Casimir bounds for a Heisenberg magnet on an infinite decorated chain of four sites per cell

Site i has spin sᵢ and spin vector Sᵢ (ħ = 1). H is the sum of h over all shifts of the site numbers by multiples of 4. Enclose the ground-state energy per cell, e₀, for
  (a) h = S₁·S₃ + 2S₁·S₄ + S₁·S₅ + 2S₂·S₃ + 2S₂·S₄ + 3S₃·S₄ + S₃·S₈ + S₄·S₈, with all spins 1/2
  (b) h = S₁·S₃ + S₁·S₄ + S₁·S₅ + S₂·S₃ + S₂·S₄ + S₃·S₄ + S₃·S₈ + S₄·S₈, with spin 2 on sites 1, 2 and 3; 3/2 on site 4

Bounds are rounded outwards (lower ones down, upper ones up). Percentages come from the rounded numbers as printed.

(a) Giving each term its own lowest eigenvalue, e₀ ≥ −39/4. Larger blocks can do better, and the addition of angular momenta solves some of them. Translates of a term count as the same term.

If the spins of two groups of sites add up to p ≥ q, the scalar product of their spin vectors is at least −q(p + 1). Allowing stars (a site with some of its neighbours), write h as the sum of the left sides in
  (1/2)S₅·(S₁ + S₇ + S₈ + S₉) ≥ −(1/2)·(1/2)·3 = −3/4
  (1/2)S₂·(S₃ + S₄) ≥ −(1/2)·(1/2)·2 = −1/2
  S₃·(S₂ + S₄) ≥ −(1/2)·2 = −1
  (1/2)S₃·(S₁ + S₂ + S₄ + S₈) ≥ −3/4
  S₄·(S₁ + S₂ + S₃) ≥ −(1/2)·(5/2) = −5/4
  (1/2)S₈·(S₃ + S₄ + S₅ + S₆ + S₇ + S₁₂) ≥ −(1/2)·(1/2)·4 = −1
The shared terms add up: (1/2)·2 = 1 for S₁·S₅, S₄·S₈; 1/2 + 1/2 = 1 for S₁·S₃, S₃·S₈; 1/2 + 1 + 1/2 = 2 for S₁·S₄, S₂·S₃, S₂·S₄; 1 + 1/2 + 1 + 1/2 = 3 for S₃·S₄. So e₀ ≥ −21/4 = −5.25.

Over all pairs of a group with total spin S, Σ Sᵢ·Sⱼ = [S(S+1) − Σ sᵢ(sᵢ+1)]/2. Allowing fully connected groups, write h as the sum of the left sides in
  (1/2)S₅·(S₁ + S₈ + S₉) ≥ −(1/2)·(1/2)·(5/2) = −5/8
  (1/4)S₃·(S₂ + S₈) ≥ −(1/4)·(1/2)·2 = −1/4
  (1/8)S₈·(S₃ + S₅) ≥ −(1/8)·(1/2)·2 = −1/8
  (1/8)S₈·(S₃ + S₄ + S₅ + S₁₂) ≥ −(1/8)·(1/2)·3 = −3/16
  (1/4)S₈·(S₃ + S₄ + S₅ + S₆ + S₁₂) ≥ −(1/4)·(1/2)·(7/2) = −7/16
  S₁·S₃ + S₁·S₄ + S₃·S₄ ≥ (3/4 − 3·(3/4))/2 = −3/4
  (7/4)[S₂·S₃ + S₂·S₄ + S₃·S₄] ≥ (7/4)(3/4 − 3·(3/4))/2 = −21/16
  (1/4)[S₃·S₄ + S₃·S₈ + S₄·S₈] ≥ (1/4)(3/4 − 3·(3/4))/2 = −3/16
Here (1/2)·2 = 1 for S₁·S₅; 1/2 + 1/8 + 1/8 + 1/4 + 1 = 2 for S₁·S₄; 1/4 + 7/4 = 2 for S₂·S₃, S₂·S₄; 1/4 + 1/8 + 1/8 + 1/4 + 1/4 = 1 for S₃·S₈; (1/8)·2 + (1/4)·2 + 1/4 = 1 for S₄·S₈; 1 + 7/4 + 1/4 = 3 for S₃·S₄. So e₀ ≥ −31/8 = −3.875. Allowing bipartite blocks (two groups with every bond between them) gains nothing.

For an upper bound, take the state, repeated every four sites, with
  the singlets S₁·S₄ = S₂·S₃ = −3/4
A bond between separate factors of the state gives ⟨Sᵢᶻ⟩⟨Sⱼᶻ⟩. This gives ⟨h⟩ = 2·(−3/4) + 2·(−3/4) = −3.

Hence −3.875 ≤ e₀ ≤ −3, a gap of 29% of the trial energy's depth below the spectrum's mean (at 0). A ring of 12 sites gives −3.234 (uncertified).

(b) Term by term, e₀ ≥ −159/4.

Allowing stars, write h as the sum of the left sides in
  (1/2)S₅·(S₁ + S₇ + S₈ + S₉) ≥ −(1/2)·2·(17/2) = −17/2
  (1/2)S₂·(S₃ + S₄) ≥ −(1/2)·2·(9/2) = −9/2
  (1/2)S₃·(S₁ + S₂ + S₄ + S₈) ≥ −(1/2)·2·8 = −8
  (1/2)S₈·(S₃ + S₄ + S₅ + S₆ + S₇ + S₁₂) ≥ −(1/2)·(3/2)·12 = −9
Here (1/2)·2 = 1 for S₁·S₅, S₄·S₈; 1/2 + 1/2 = 1 for S₁·S₃, S₁·S₄, S₂·S₃, S₂·S₄, S₃·S₄, S₃·S₈. So e₀ ≥ −30.

Allowing fully connected groups, write h as the sum of the left sides in
  (1/2)S₅·(S₁ + S₇ + S₈ + S₉) ≥ −17/2
  (3/8)S₃·(S₁ + S₂ + S₈) ≥ −(3/8)·2·(13/2) = −39/8
  (3/8)S₈·(S₃ + S₄ + S₅ + S₆ + S₁₂) ≥ −(3/8)·(3/2)·10 = −45/8
  (1/8)[S₁·S₃ + S₁·S₄ + S₃·S₄] ≥ (1/8)(3/4 − 2·6 − 15/4)/2 = −15/16
  (5/8)[S₂·S₃ + S₂·S₄ + S₃·S₄] ≥ (5/8)(3/4 − 2·6 − 15/4)/2 = −75/16
  (1/4)[S₃·S₄ + S₃·S₈ + S₄·S₈] ≥ (1/4)(0 − 6 − 2·(15/4))/2 = −27/16
Here (1/2)·2 = 1 for S₁·S₅; 1/2 + 3/8 + 1/8 = 1 for S₁·S₃, S₁·S₄; 3/8 + 5/8 = 1 for S₂·S₃, S₂·S₄; 3/8 + 3/8 + 1/4 = 1 for S₃·S₈; (3/8)·2 + 1/4 = 1 for S₄·S₈; 1/8 + 5/8 + 1/4 = 1 for S₃·S₄. So e₀ ≥ −421/16 = −26.3125. Allowing bipartite blocks gains nothing.

For an upper bound, take the state, repeated every eight sites, with
  S₃ and S₁ + S₂ + S₈ (spin 11/2) coupled to spin 7/2 down, with scalar product −13 and ⟨S₁ᶻ⟩ = ⟨S₂ᶻ⟩ = −182/99, ⟨S₃ᶻ⟩ = 14/9, ⟨S₈ᶻ⟩ = −91/66
  S₅ + S₆ + S₁₂ (spin 11/2) and S₇ coupled to spin 7/2 up, with scalar product −13 and ⟨S₅ᶻ⟩ = ⟨S₆ᶻ⟩ = 182/99, ⟨S₇ᶻ⟩ = −14/9, ⟨S₁₂ᶻ⟩ = 91/66
In a group of sites at its largest spin p, Sᵢ acts as sᵢ/p times the group's spin, and an inner bond gives sᵢsⱼ. The moments follow from a rule: if spins p and q are coupled to total spin S with Sᶻ = S, the first has the mean z component [S(S+1) + p(p+1) − q(q+1)]/(2S + 2). Two cells give e₀ ≤ [−52/11 + (−182/99)·(91/66) + (−182/99)·(182/99) − 52/11 + (−182/99)·(91/66) + (14/9)·(91/66) − 39/11 + (91/66)·(−91/66) − 52/11 + (182/99)·(−91/66) + (182/99)·(−182/99) − 52/11 + (182/99)·(−91/66) + (−14/9)·(−91/66) − 39/11 + (−91/66)·(91/66)]/2 ≤ −21.2054.

Hence −26.3125 ≤ e₀ ≤ −21.2054, a gap of 24% of the trial energy's depth below the spectrum's mean (at 0).